Casimir bounds for spins 1 on a trivalent cage of 4 triangles and 6 hexagons

All 16 sites have spin s = 1. H = Σ J Sᵢ·Sⱼ over 24 bonds:
J = 3 on 1–2, 1–7, 3–4, 4–5, 4–12, 5–6, 5–16, 7–8, 9–10, 11–13, 13–14, 14–15
J = 2 on 1–3, 2–3, 2–10, 6–7, 6–8, 8–9, 9–15, 10–11, 11–12, 12–13, 14–16, 15–16
Bound E₀, the lowest of its 4.3×10⁷ energies, by splitting H into solvable pieces.

Bounds are rounded outwards (lower ones down, upper ones up). Gaps, the slack and its shares come from the printed numbers.

If H is a sum of pieces, E₀ is at least the sum of their lowest eigenvalues. S(A) sums the spins on the sites A, so S(A)² = Σ s(s+1) + 2Σ Sᵢ·Sⱼ. Two such spins of sizes a and b, coupled to c (written a ⊗ b → c), have S(A)·S(B) = [c(c+1) − a(a+1) − b(b+1)]/2. Images are under the 4 symmetries generated by (1 7)(2 8)(3 6)(4 5)(9 10)(11 15)(12 16)(13 14) and (1 13)(2 11)(3 12)(6 16)(7 14)(8 15).

Minimizing each bond, E₀ ≥ −12×3×1×(1 + 1) − 12×2×1×(1 + 1) = −120. That would need S₁·S(2,3,7) = −3×2 = −6, below its minimum −4.

A star is a site with some of its neighbours. A linear program shares the couplings among stars:
  1.5 S₁·S(2,3,7) ≥ −1.5×1×(3 + 1) = −6; likewise S₇·S(1,6,8), S₁₃·S(11,12,14) and S₁₄·S(13,15,16)
  0.5 S₂·S(1,3,10) ≥ −0.5×1×(3 + 1) = −2; likewise S₈·S(6,7,9), S₁₁·S(10,12,13) and S₁₅·S(9,14,16)
  0.5 S₃·S(1,2,4) ≥ −0.5×1×(3 + 1) = −2; likewise S₆·S(5,7,8), S₁₂·S(4,11,13) and S₁₆·S(5,14,15)
  1.5 S₄·S(3,5,12) ≥ −1.5×1×(3 + 1) = −6; likewise S₅·S(4,6,16)
  1.5 S₉·S(8,10,15) ≥ −1.5×1×(3 + 1) = −6; likewise S₁₀·S(2,9,11)
  S₂·S(1,3) ≥ −1×(2 + 1) = −3; likewise S₈·S(6,7), S₁₁·S(12,13) and S₁₅·S(14,16)
  S₄·S(3,12) ≥ −1×(2 + 1) = −3; likewise S₅·S(6,16)
Pairs in several pieces get their full J: 1.5 + 1 + 0.5 = 3 on 1–2, 3–4; 1.5 + 0.5 = 2 on 1–3, 2–10; 2×1.5 = 3 on 1–7, 4–5, 9–10; 1 + 2×0.5 = 2 on 2–3 (and pairs equivalent by symmetry). So E₀ ≥ −4×6 − 4×2 − 4×2 − 2×6 − 2×6 − 4×3 − 2×3 = −82. No weights do better: ⟨Sᵢ·Sⱼ⟩ = −1.5 on 1–2, 1–7, 2–3, 3–4, 4–12, 5–6, 5–16, 6–8, 7–8, 11–12, 11–13, 13–14, 14–15, 15–16; −1 on 1–3, 2–10, 4–5, 6–7, 8–9, 9–15, 10–11, 12–13, 14–16; −2 on 9–10 obeys all such inequalities at this energy. But it makes S(1,2,3)² = 6 + 2×(−2×1.5 − 1) = −2, below its minimum 0.

Adding triangles:
  1.5 S₄·S(3,5,12) ≥ −1.5×1×(3 + 1) = −6; likewise S₅·S(4,6,16)
  1.5 S₉·S(8,10,15) ≥ −1.5×1×(3 + 1) = −6; likewise S₁₀·S(2,9,11)
  S₁·S(2,7) ≥ −1×(2 + 1) = −3; likewise S₇·S(1,8), S₁₃·S(11,14) and S₁₄·S(13,15)
  S(1,2,3)² ≥ 0; likewise S(6,7,8)², S(11,12,13)² and S(14,15,16)²
  1.5 S₄·S(3,12) ≥ −1.5×1×(2 + 1) = −4.5; likewise S₅·S(6,16)
  0.5 S₉·S(8,15) ≥ −0.5×1×(2 + 1) = −1.5; likewise S₁₀·S(2,11)
  S₁·S₇ ≥ −1×(1 + 1) = −2; likewise S₁₃·S₁₄
Pairs in several pieces get their full J: 2 + 1 = 3 on 1–2; 3×1 = 3 on 1–7; 1.5 + 0.5 = 2 on 2–10; 2×1.5 = 3 on 3–4, 4–5, 9–10 (and pairs equivalent by symmetry). Subtract the squares' s(s+1) terms, 12×2 = 24. So E₀ ≥ −2×6 − 2×6 − 4×3 − 2×4.5 − 2×1.5 − 2×2 − 24 = −76.

S(A)², S(B)² and S(A)·S(B) commute, so mixed pieces are solvable too, bonded or not:
  −(1/4) S(1,9)·S(6,7,8) + (1/4) S(6,7,8)² is least at 2 ⊗ 1 → 3: −(1/4)×2 + (1/4)×2 = 0 [4 images]
  (17/12) S₁·S(2,3,7) + (7/24) S(2,3,7)² is least at 1 ⊗ 2 → 1: (17/12)×(−3) + (7/24)×6 = −5/2 [4 images]
  −(1/3) S(1,7)·S(3,6) + (1/3) S(1,7)² is least at 1 ⊗ 2 → 3: −(1/3)×2 + (1/3)×2 = 0 [2 images]
  (3/4) S₂·S(1,3,10) + (1/8) S(1,3,10)² is least at 1 ⊗ 3 → 2: (3/4)×(−4) + (1/8)×12 = −3/2 [4 images]
  (3/2) S₄·S(3,5,12) ≥ −(3/2)×1×(3 + 1) = −6; likewise S₅·S(4,6,16)
  (3/2) S₉·S(8,10,15) ≥ −(3/2)×1×(3 + 1) = −6; likewise S₁₀·S(2,9,11)
  (1/6) S₃·S(1,2) + (1/6) S(1,2)² is least at 1 ⊗ 1 → 0: (1/6)×(−2) + (1/6)×2 = 0 [4 images]
  (3/2) S₄·S(3,12) ≥ −(3/2)×1×(2 + 1) = −9/2; likewise S₅·S(6,16)
  −(1/3) S₁·S₈ ≥ −(1/3)×1×1 = −1/3; likewise S₂·S₇, S₁₁·S₁₄ and S₁₃·S₁₅
Pairs in several pieces get their full J: 17/12 + 3/4 + 1/2 + 1/3 = 3 on 1–2; 17/12 + 1/2 + 1/4 + 1/6 − 1/3 = 2 on 1–3; 7/12 − 1/4 − 1/3 = 0 on 1–6, 1–8; 2×17/12 + 2/3 − 2×1/4 = 3 on 1–7; 1/4 − 1/4 = 0 on 1–10, 3–10; 3/4 + 7/12 + 1/2 + 1/6 = 2 on 2–3; 3/2 + 3/4 − 1/4 = 2 on 2–10; 2×3/2 = 3 on 3–4, 4–5, 9–10 (and pairs equivalent by symmetry). Subtract the squares' s(s+1) terms, (32/3)×2 = 64/3. So E₀ ≥ −4×5/2 − 4×3/2 − 2×6 − 2×6 − 2×9/2 − 4×1/3 − 64/3 = −215/3.

Any state's mean energy bounds E₀ from above. A collinear state with 2, 3, 5, 7, 9, 11, 12, 14 down frustrates 2–3, 6–8, 11–12, 15–16 and gives −12×3 − 8×2 + 4×2 = −44. In a coupled state Sᵢ acts as gᵢS(A) (projection theorem), with g = 1 at first. Joining A to B adds the energy K times the product S(A)·S(B), where K = Σ J gᵢgⱼ over the bonds between them:
  Align S(1,8) to 2: g = 1/2.
  Align S(2,9) to 2: g = 1/2.
  Align S(3,5,12) to 3: g = 1/3.
  Align S(4,6) to 2: g = 1/2.
  Align S(11,14) to 2: g = 1/2.
  S(11,14) with S₁₃, 2 ⊗ 1 → 1: product (2 − 6 − 2)/2 = −3, K = 2×3×(1/2) = 3, energy −9; g scales by (6 − 3)/2 = 3/2 and −1/2.
  S(1,8) with S₇, 2 ⊗ 1 → 1: product (2 − 6 − 2)/2 = −3, K = 2×3×(1/2) = 3, energy −9; g scales by (6 − 3)/2 = 3/2 and −1/2.
  S(1,7,8) with S₁₀, 1 ⊗ 1 → 2: product (6 − 2 − 2)/2 = 1, K = 0, energy 0; g scales by 1/2 and 1/2.
  S(2,9) with S(11,13,14), 2 ⊗ 1 → 3: product (12 − 6 − 2)/2 = 2, K = 0, energy 0; g scales by (6 + 2)/12 = 2/3 and 1/3.
  S(1,7,8,10) with S(2,9,11,13,14), 2 ⊗ 3 → 1: product (2 − 6 − 12)/2 = −8, K = 3×(1/3)×(3/8) + 2×(1/3)×(3/8) + 2×(1/3)×(1/2) + 3×(1/3)×(1/2) + 2×(1/4)×(1/2) = 41/24, energy −41/3; g scales by (6 − 8)/2 = −1 and 2.
  S(1,2,7…11,13,14) with S₁₆, 1 ⊗ 1 → 2: product (6 − 2 − 2)/2 = 1, K = 2×(1/2) = 1, energy 1; g scales by 1/2 and 1/2.
  S(1,2,7…11,13,14,16) with S₁₅, 2 ⊗ 1 → 1: product (2 − 6 − 2)/2 = −3, K = 2×(1/3) + 3×(1/4) + 2×(1/2) = 29/12, energy −7.25; g scales by (6 − 3)/2 = 3/2 and −1/2.
  S(1,2,7…11,13,14,15,16) with S(3,5,12), 1 ⊗ 3 → 2: product (6 − 2 − 12)/2 = −4, K = 2×(−9/32)×(1/3) + 2×(1/3)×(1/2) + 2×(1/3)×(3/8) + 2×(−1/4)×(1/3) + 3×(1/3)×(3/4) = 47/48, energy −47/12; g scales by (2 − 4)/6 = −1/3 and 4/3.
  S(1,2,3,5,7…16) with S(4,6), 2 ⊗ 2 → 0: product (0 − 6 − 6)/2 = −6, K = 4×3×(4/9)×(1/2) + 2×(−1/16)×(1/2) + 2×(3/32)×(1/2) = 259/96, energy −16.1875.
So E₀ ≤ −2×9 − 41/3 + 1 − 7.25 − 47/12 − 16.1875 = −2785/48, with S = 0.

method | certified E₀ | relative gap to −63.051
24 bonds | ≥ −120.000 | 90%
+ 64 stars | ≥ −82.000 | 30%
+ 4 triangles | ≥ −76.000 | 21%
28 pieces as above | ≥ −71.667 | 14%
best mixed pieces found on pairs, ≤ 6 connected sites, stars or bicliques (0.4 s) | ≥ −71.283 | 13%
SDP, ⟨O†O⟩ ≥ 0 for O linear in the spins (37 moments, <0.1 s) | ≥ −93.334 | 48%
SDP, O quadratic (1931 moments, 4 s) | ≥ −64.822 | 2.8%
collinear | ≤ −44.000 | 30%
coupled | ≤ −58.020 | 8.0%
matrix-product state (80 multiplets kept, S = 0, 2 s) | ≤ −63.051 | 0

Uncertified ⟨Sᵢ·Sⱼ⟩, averaged over images, in the matrix-product state (coupled state in brackets): −1.211 (−1.188) on 1–2, −0.047 (0.349) on 1–3, −1.488 (−1.500) on 1–7, −0.751 (−0.737) on 2–3, −1.149 (−1.083) on 2–10, −1.393 (−1.250) on 3–4, −1.057 (−1.333) on 4–5, −1.378 (−1.333) on 9–10. The last split's slack, −63.051 + 71.667 = 8.616, divides among its pieces by how far their means in that state (from unrounded correlations) exceed their minima:
piece | mean | minimum | share with images
−0.25 S(1,9)·S(6,7,8) + 0.25 S(6,7,8)² | 0.68 | 0 | 32%
(17/12) S₁·S(2,3,7) + (7/24) S(2,3,7)² | −2.13 | −2.5 | 17%
1.5 S₉·S(8,10,15) | −5.51 | −6 | 11%
0.75 S₂·S(1,3,10) + 0.125 S(1,3,10)² | −1.31 | −1.5 | 9%
−(1/3) S(1,7)·S(3,6) + (1/3) S(1,7)² | 0.34 | 0 | 8%
1.5 S₄·S(3,12) | −4.18 | −4.5 | 7%
(1/6) S₃·S(1,2) + (1/6) S(1,2)² | 0.13 | 0 | 6%
1.5 S₄·S(3,5,12) | −5.76 | −6 | 6%
−(1/3) S₁·S₈ | −0.242 | −1/3 | 4%